Infinite repulsion and resonating singlets on a graph of seven sites and 13 bonds

N electrons, at most one to a site, have the one-particle Hamiltonian T for each spin. Enclose the lowest eigenvalue E₀ for
  (a) T = (−c₁†c₂ − 2c₁†c₃ − 2c₁†c₄ − 2c₁†c₅ − c₁†c₆ − 4c₁†c₇ + c₂†c₃ + c₂†c₄ − 2c₂†c₅ − c₂†c₆ − 2c₂†c₇ − c₃†c₄ − 2c₅†c₆ + h.c.) − 16c₁†c₁ − 3c₂†c₂ − c₃†c₃ − 5c₅†c₅ − c₆†c₆ − 6c₇†c₇; N = 6
  (b) T = (−3c₁†c₂ − c₁†c₃ − c₁†c₄ − c₁†c₅ − c₁†c₆ − c₁†c₇ − c₂†c₃ − c₂†c₄ − c₂†c₅ − c₂†c₆ − c₂†c₇ − c₃†c₄ − c₅†c₆ + h.c.) − 4c₁†c₁ − 3c₂†c₂ + c₄†c₄ − c₆†c₆; N = 6
  (c) T = (−3c₁†c₂ − c₁†c₃ − c₁†c₄ − c₁†c₅ − c₁†c₆ − c₁†c₇ − c₂†c₃ − c₂†c₄ − c₂†c₅ − c₂†c₆ − c₂†c₇ − c₃†c₄ − c₅†c₆ + h.c.) − 3c₁†c₁ − 4c₂†c₂ − c₅†c₅ − c₇†c₇; N = 6
  (d) T = (−3c₁†c₂ − c₁†c₃ + c₁†c₄ − 2c₁†c₅ − c₁†c₆ − 2c₁†c₇ − c₂†c₃ + c₂†c₄ − 2c₂†c₅ − c₂†c₆ − 2c₂†c₇ + c₃†c₄ − 2c₅†c₆ + h.c.) − 4c₁†c₁ − 4c₂†c₂ − 5c₅†c₅ − 6c₇†c₇; N = 6

Bounds are rounded outwards (lower ones down, upper ones up). Percentages come from the rounded numbers as printed.

(a) Let P remove double occupancy, so that the Hamiltonian is H = PTP, summed over spins. For b = Σ vᵢcᵢ, the positive operator bPb†, summed over spins, acts as 2Σ vᵢ²(1 − nᵢ) minus the cross terms of b†b (Brandt and Giesekus). With b = 2c₁ − c₂ + c₃ + c₄, c₁ + c₂ + 2c₅ + c₆, 2c₁ + c₂ + 2c₇, the vᵢ² add to (9, 3, 1, 1, 4, 1, 4), and
  H = Σ bPb† − 46 + 2n₁ + 3n₂ + n₃ + 2n₄ + 3n₅ + n₆ + 2n₇.
Filling the six sites with the smallest coefficients gives E₀ ≥ −46 + 11 = −35.

Apply every b† of both spins to the vacuum, and then P. Each Pb† annihilates the result, since Pb†P = Pb† and b†² = 0. Up to a common factor, each b†↑b†↓ places one singlet (i,j) = (c†ᵢ↑c†ⱼ↓ + c†ⱼ↑c†ᵢ↓)/√2 with amplitude vᵢvⱼ. Two coverings of the same sites form loops together, and overlap by (−½)^(N/2 − loops). Each row collects the coverings with the same empty sites:
empty sites | state | squared norm
1 | 4(2,7)(3,4)(5,6) | 16
2 | 8(1,7)(3,4)(5,6) | 64
3 | 8(1,4)(2,7)(5,6) − 8(1,7)(2,4)(5,6) | 64 + 64 + 64 = 192
4 | 8(1,3)(2,7)(5,6) − 8(1,7)(2,3)(5,6) | 64 + 64 + 64 = 192
5 | 2(1,6)(2,7)(3,4) + 4(1,7)(2,6)(3,4) | 4 + 16 − 8 = 12
6 | 4(1,5)(2,7)(3,4) + 8(1,7)(2,5)(3,4) | 16 + 64 − 32 = 48
7 | 4(1,2)(3,4)(5,6) | 16
The squares vanish on this state. Its energy is the rest of H with every nᵢ = 1, less the empty sites' coefficients averaged by these norms: ⟨H⟩ = −32 − (224·2 + 76·3 + 240)/540 = −4549/135 ≤ −33.6962.

Hence −35 ≤ E₀ ≤ −33.6962, a gap of 77% of the trial energy's depth below the best single configuration (at −32). Numerically (uncertified) E₀ ≈ −33.8323, so the lower bound has 90% of the slack.

(b) With b = c₁ + c₂ + c₃ + c₄, c₁ + c₂ + c₅ + c₆, c₁ + c₂ + c₇, the vᵢ² add to (3, 3, 1, 1, 1, 1, 1), and
  H = Σ bPb† − 22 + 2n₁ + 3n₂ + 2n₃ + 3n₄ + 2n₅ + n₆ + 2n₇.
Filling the six sites with the smallest coefficients gives E₀ ≥ −22 + 12 = −10.

The projected product has the parts
empty sites | state | squared norm
1 | (2,7)(3,4)(5,6) | 1
2 | (1,7)(3,4)(5,6) | 1
3 | (1,4)(2,7)(5,6) + (1,7)(2,4)(5,6) | 1 + 1 − 1 = 1
4 | (1,3)(2,7)(5,6) + (1,7)(2,3)(5,6) | 1 + 1 − 1 = 1
5 | (1,6)(2,7)(3,4) + (1,7)(2,6)(3,4) | 1 + 1 − 1 = 1
6 | (1,5)(2,7)(3,4) + (1,7)(2,5)(3,4) | 1 + 1 − 1 = 1
7 | (1,2)(3,4)(5,6) | 1
So ⟨H⟩ = −7 − (4·2 + 2·3 + 1)/7 = −64/7 ≤ −9.1428.

Hence −10 ≤ E₀ ≤ −9.1428, a gap of 75% of the trial energy's depth below the best single configuration (at −8). Numerically E₀ ≈ −9.3780, so the lower bound has 73% of the slack.

(c) With b = c₁ + c₂ + c₃ + c₄, c₁ + c₂ + c₅ + c₆, c₁ + c₂ + c₇, the vᵢ² add to (3, 3, 1, 1, 1, 1, 1), and
  H = Σ bPb† − 22 + 3n₁ + 2n₂ + 2n₃ + 2n₄ + n₅ + 2n₆ + n₇.
Filling the six sites with the smallest coefficients gives E₀ ≥ −22 + 10 = −12.

The projected product has the parts
empty sites | state | squared norm
1 | (2,7)(3,4)(5,6) | 1
2 | (1,7)(3,4)(5,6) | 1
3 | (1,4)(2,7)(5,6) + (1,7)(2,4)(5,6) | 1 + 1 − 1 = 1
4 | (1,3)(2,7)(5,6) + (1,7)(2,3)(5,6) | 1 + 1 − 1 = 1
5 | (1,6)(2,7)(3,4) + (1,7)(2,6)(3,4) | 1 + 1 − 1 = 1
6 | (1,5)(2,7)(3,4) + (1,7)(2,5)(3,4) | 1 + 1 − 1 = 1
7 | (1,2)(3,4)(5,6) | 1
So ⟨H⟩ = −9 − (3 + 4·2 + 2)/7 = −76/7 ≤ −10.8571.

Hence −12 ≤ E₀ ≤ −10.8571, a gap of 62% of the trial energy's depth below the best single configuration (at −9). Numerically E₀ ≈ −10.9980, so the lower bound has 88% of the slack.

(d) With b = c₁ + c₂ + c₃ − c₄, c₁ + c₂ + 2c₅ + c₆, c₁ + c₂ + 2c₇, the vᵢ² add to (3, 3, 1, 1, 4, 1, 4), and
  H = Σ bPb† − 34 + 2n₁ + 2n₂ + 2n₃ + 2n₄ + 3n₅ + 2n₆ + 2n₇.
Filling the six sites with the smallest coefficients gives E₀ ≥ −34 + 12 = −22.

The projected product has the parts
empty sites | state | squared norm
1 | −4(2,7)(3,4)(5,6) | 16
2 | −4(1,7)(3,4)(5,6) | 16
3 | −4(1,4)(2,7)(5,6) − 4(1,7)(2,4)(5,6) | 16 + 16 − 16 = 16
4 | 4(1,3)(2,7)(5,6) + 4(1,7)(2,3)(5,6) | 16 + 16 − 16 = 16
5 | −2(1,6)(2,7)(3,4) − 2(1,7)(2,6)(3,4) | 4 + 4 − 4 = 4
6 | −4(1,5)(2,7)(3,4) − 4(1,7)(2,5)(3,4) | 16 + 16 − 16 = 16
7 | −2(1,2)(3,4)(5,6) | 4
So ⟨H⟩ = −19 − (84·2 + 4·3)/88 = −463/22 ≤ −21.0454.

Hence −22 ≤ E₀ ≤ −21.0454, a gap of 47% of the trial energy's depth below the best single configuration (at −19). Numerically E₀ ≈ −21.0562, so the lower bound has 99% of the slack.